Proving the ground-state spin of a six-site cluster with nine bonds as the repulsion varies

The six sites have one orbital each, and the nine bonds are 1–2–3–4–5, 1–3, 1–4, 1–5, 1–6 and 3–6. The Hamiltonian is H = −t Σ hᵢⱼ + U Σ nᵢ↑nᵢ↓, where hᵢⱼ = Σσ (c†ᵢσ cⱼσ + h.c.) hops along a bond. Here t = −1, so energies are in units of |t|.

E(S) is the finite model's lowest energy with six electrons and total spin S. Which spin is lowest at each point of 1 ≤ U ≤ 4?

Lower bounds are rounded down, intervals where the spin is proved are rounded inwards, and those that contain a crossing outwards. Percentages come from the printed intervals.

The one-electron levels are −2, −1.541, −0.512, 0, 0.772 and 3.281, so six free electrons close a shell below a gap of 0.512. Values on a grid prove nothing in between, but each E is a minimum of functions linear in U, and so is concave. It therefore lies above the chord through any two lower bounds, between their points, and below the straight line ⟨H(U)⟩ of any one trial state, whose slope is that state's number of doubly occupied sites. The lower bounds below come from verified Cholesky factorizations (the numbers of multiplets are 175 for S = 0 and 189 for S = 1; 0.2 s in all), and the lines from the lowest state at each point, rounded upwards.

U | E(0) ≥ | line above E(0) | E(1) ≥ | line above E(1) | other spins ≥
1 | −6.5233 | −7.9967 + 1.4736U | −6.3486 | −7.5207 + 1.1722U | −4.4942
1.6 | −5.6800 | −7.8181 + 1.3364U | −5.6732 | −7.3983 + 1.0783U | −4.0558
1.65 | −5.6134 | −7.7989 + 1.3246U | −5.6195 | −7.3851 + 1.0702U | −4.0206
2 | −5.2242 | −7.146 + 0.961U | −5.2550 | −7.2796 + 1.0124U | −3.7804
2.48 | −4.7874 | −6.9196 + 0.8598U | −4.7886 | −7.0954 + 0.9302U | −3.4698
2.5 | −4.7703 | −6.9093 + 0.8557U | −4.7700 | −7.0867 + 0.9268U | −3.4574
3 | −4.3677 | −6.6351 + 0.7559U | −4.3287 | −6.8441 + 0.8385U | −3.1598
4 | −3.7018 | −6.0326 + 0.5828U | −3.5786 | −6.2305 + 0.663U | −2.6448

The lines above E(0) from U = 3 and 4 meet at U ≈ 3.4806, at a height of −4.0041. The nearest rival chord, under E(1), is at −3.9682 there and clears both ends too, so S = 0 on that whole interval. Between U = 1.6 and 1.65, the chord under E(1) minus the line −7.8181 + 1.3364U above E(0) goes from 0.00666 to −0.00646, which gives S = 0 from 1.6 up to 1.6253. Between U = 2 and 1.65, the chord under E(0) minus the line −7.2796 + 1.0124U above E(1) goes from 0.0306 to −0.00426, which gives S = 1 from 2 down to 1.693. The points were chosen one at a time, each near the middle of a long stretch that was still open. Using every interval's chords and the lines from its two ends, they decide this much:

point added | proved | share of the range left open
1 and 4 | S = 0 on (1, 1.31) and (3.64, 4) | 78%
2 | S = 0 on (1, 1.45) and (3.52, 4); S = 1 on (1.9, 2.12) | 62%
3 | S = 0 on (1, 1.45) and (2.78, 4); S = 1 on (1.9, 2.19) | 35%
2.5 | S = 0 on (1, 1.45) and (2.5, 4); S = 1 on (1.9, 2.46) | 16%
1.6 | S = 0 on (1, 1.62) and (2.5, 4); S = 1 on (1.72, 2.46) | 4.7%
1.65 | S = 0 on (1, 1.625) and (2.5, 4); S = 1 on (1.628, 2.468) | 1.2%
2.48 | S = 0 on (1, 1.6253) and (2.4986, 4); S = 1 on (1.6276, 2.4946) | 0.21%

The singlet and the triplet cross somewhere in 1.6253 ≤ U ≤ 1.6276. At U = 1.65 their lines' slopes are 1.3246 and 1.0702, so raising U favours the triplet. The triplet and the singlet cross somewhere in 2.4946 ≤ U ≤ 2.4986. At U = 2.5 their lines' slopes are 0.9268 and 0.8557, so raising U favours the singlet.